Cutting 1-vinylnaphthalene into fragments: lower bounds in the Hubbard model

The molecule is C₁₂H₁₀, with the SMILES C=Cc1cccc2ccccc12. Its 12 carbons, numbered in that order, have one π orbital each, and the 13 bonds are 1–2–…–12, 3–12 and 7–12. The Hamiltonian is H = −Σ tᵢⱼhᵢⱼ + U Σ nᵢ↑nᵢ↓, where hᵢⱼ = Σσ (c†ᵢσ cⱼσ + h.c.) hops along a bond. The hopping tᵢⱼ is 1.1 on 1–2, 0.9 on 2–3, and 1 on the other bonds, with U = 4.

We bound E₀, the lowest energy of this finite lattice model with 12 π electrons, using interacting pieces of at most six atoms.

Bounds are rounded outwards (lower ones down, upper ones up), unless marked “about”. Gaps and percentages come from the printed numbers.

From above, the best determinant found, which breaks spin symmetry with |n↑ − n↓| up to 0.84, gives −6.053 and a Lanczos vector of spin 0 over 853,776 determinants gives E₀ ≤ −7.582, with a hopping energy of −13.0. For a lower bound, put xᵢ = nᵢ − 1 and qᵢ = xᵢ²/2. Since Σxᵢ = 0, the on-site terms equal 4Σqᵢ. If H is cut into pieces, E₀ is at least the sum of their lowest eigenvalues, each taken over all electron numbers N and spins S (Anderson's bound).

Start with the hexagons with linking pieces. A linking piece is a bond that those rings miss, with its neighbours if that makes at most six. Each term is shared equally among those of the three pieces that contain it.

piece | how many | N, S | energy ≥
−1.1h₁₂ − 0.9h₂₃ − 0.5(h₃₄ + h₃,₁₂) + 4(q₁ + q₂) + 2(q₃ + q₄) + (4/3)q₁₂ | 1 | 5, 1/2 | −1.942
−(1/2)(h₃₄ + h₃,₁₂ + h₇,₁₂) − (h₄₅ + h₅₆ + h₆₇) + 2(q₃ + q₄ + q₇) + 4(q₅ + q₆) + (4/3)q₁₂ | 1 | 6, 0 | −3.152
−(h₇₈ + h₈₉ + h₉,₁₀ + h₁₀,₁₁ + h₁₁,₁₂) − (1/2)h₇,₁₂ + 2q₇ + 4(q₈ + q₉ + q₁₀ + q₁₁) + (4/3)q₁₂ | 1 | 6, 0 | −3.780

So E₀ ≥ −1.942 − 3.152 − 3.780 = −8.874. The pieces' ground states disagree: ⟨h₃,₁₂⟩ is 1.12 in {1, 2, 3, 4, 12} but 1.38 in {3, 4, 5, 6, 7, 12} (the trial state has 0.86), and ⟨q₄⟩ is 0.052 in {1, 2, 3, 4, 12} but 0.134 in {3, 4, 5, 6, 7, 12} (the trial state has 0.111). Moving a little of a term to the piece where it contributes the higher energy raises the sum.

The next table tunes the shares, then adds a free-electron piece that spans the whole graph (its minimum is −Σ|one-electron levels|), and then lets overlapping pieces trade terms Sᵢ·Sⱼ, xᵢxⱼ and longer hops that cancel in the sum. A piece that lies inside a larger one is dropped.

pieces | how many | atoms in each | equal | tuned | free piece | trades | gap/hopping energy | seconds
bonds | 13 | 2 | −16.71 | −16.64 | −12.98 | −12.98 | 42% | 2.5
stars (an atom and its neighbours) | 11 | 3–4 | −10.25 | −8.99 | −8.99 | −8.94 | 10% | 3.6
connected triples | 17 | 3 | −11.14 | −9.94 | −9.83 | −9.81 | 17% | 4.9
hexagons with linking pieces | 3 | 5–6 | −8.88 | −8.71 | −8.69 | −8.59 | 7.8% | 5.2
connected sets of four | 26 | 4 | −11.15 | −8.74 | −8.74 | −8.47 | 6.8% | 24
bonds with all their neighbours | 12 | 4–6 | −10.14 | −8.57 | −8.57 | −8.29 | 5.4% | 24

For the bonds with all their neighbours, the three steps remove 61%, 0% and 11% of the equal shares' gap. The connected sets of four end above the hexagons with linking pieces, although the latter have up to six atoms. Without the free piece, the tuned bonds do worse than simply dropping U, which gives about −16.23.

Here is a whole certificate on the bonds with all their neighbours, with the shares from the column “tuned” rounded. A piece's slack is its mean in the trial state less its bound.

piece | copies | N, S | energy ≥ | slack
−1.1h₁₂ − 0.7h₂₃ − 0.3h₃₄ − 0.2h₃,₁₂ + 4(q₁ + q₂) + 1.85q₃ + 0.3q₄ − 0.05q₁₂ | 1 | 4, 0 or 6, 0 | −1.537 | 0.075
−0.1(h₂₃ + h₃,₁₂) − 0.3h₃₄ − 0.15h₄₅ + 0.95q₃ + 1.1q₄ + 0.15q₅ + 0.05q₁₂ | 1 | 5, 1/2 | −0.418 | 0.064
−0.1h₂₃ − 0.2h₃₄ − 0.35h₃,₁₂ − 0.15(h₇,₁₂ + h₁₁,₁₂) + 1.25q₃ + 0.2q₄ + 0.1q₁₁ + 1.3q₁₂ | 1 | 6, 0 | −0.581 | 0.092
−0.2h₃₄ − 0.65h₄₅ − 0.5h₅₆ − 0.25q₃ + 2.1q₄ + 2.5q₅ + 0.8q₆ | 1 | 3, 1/2 or 5, 1/2 | −0.969 | 0.120
−0.05(h₃,₁₂ + h₆₇ + h₇₈ + h₁₁,₁₂) − 0.1h₇,₁₂ + 0.05(q₆ + q₈ + q₁₁) + 0.45q₇ + 0.4q₁₂ | 1 | 6, 0 | −0.169 | 0.030
−0.3h₃,₁₂ − 0.25h₇,₁₂ − 0.35h₁₀,₁₁ − 0.65h₁₁,₁₂ + 0.2q₃ − 0.05q₇ + 0.4q₁₀ + 2.4q₁₁ + 2.5q₁₂ | 1 | 5, 1/2 | −0.964 | 0.151
−0.2h₄₅ − 0.3h₅₆ − 0.1h₆₇ + 0.3q₄ + 1.2q₅ + 1.05q₆ − 0.1q₇ | 1 | 3, 1/2 or 5, 1/2 | −0.405 | 0.050
−0.2h₅₆ − 0.55h₆₇ − 0.3h₇₈ − 0.25h₇,₁₂ + 0.15q₅ + 1.75q₆ + 1.9q₇ + 0.25q₈ | 1 | 5, 1/2 | −0.851 | 0.126
−0.3h₆₇ − 0.5h₇₈ − 0.25h₇,₁₂ − 0.2h₈₉ + 0.35q₆ + 1.9q₇ + 1.7q₈ + 0.2q₉ − 0.05q₁₂ | 1 | 5, 1/2 | −0.792 | 0.114
−0.15h₇₈ − 0.5h₈₉ − 0.3h₉,₁₀ − 0.1q₇ + 1.5q₈ + 1.85q₉ + 0.4q₁₀ | 1 | 4, 0 | −0.667 | 0.074
−0.3h₈₉ − 0.35h₉,₁₀ − 0.1h₁₀,₁₁ + 0.5q₈ + 1.55q₉ + 1.1q₁₀ − 0.15q₁₁ | 1 | 3, 1/2 or 5, 1/2 | −0.533 | 0.073
−0.35h₉,₁₀ − 0.55h₁₀,₁₁ − 0.15h₁₁,₁₂ + 0.4q₉ + 2.1q₁₀ + 1.6q₁₁ − 0.15q₁₂ | 1 | 3, 1/2 or 5, 1/2 | −0.750 | 0.085

So E₀ ≥ −1.537 − 0.418 − 0.581 − 0.969 − 0.169 − 0.964 − 0.405 − 0.851 − 0.792 − 0.667 − 0.533 − 0.750 = −8.636. The slacks add up to 1.054, which is this certificate's gap, and 14% of that lies in the piece on {3, 7, 10, 11, 12}. The best entry in the table of all the cuts gives −8.29 ≤ E₀ ≤ −7.582.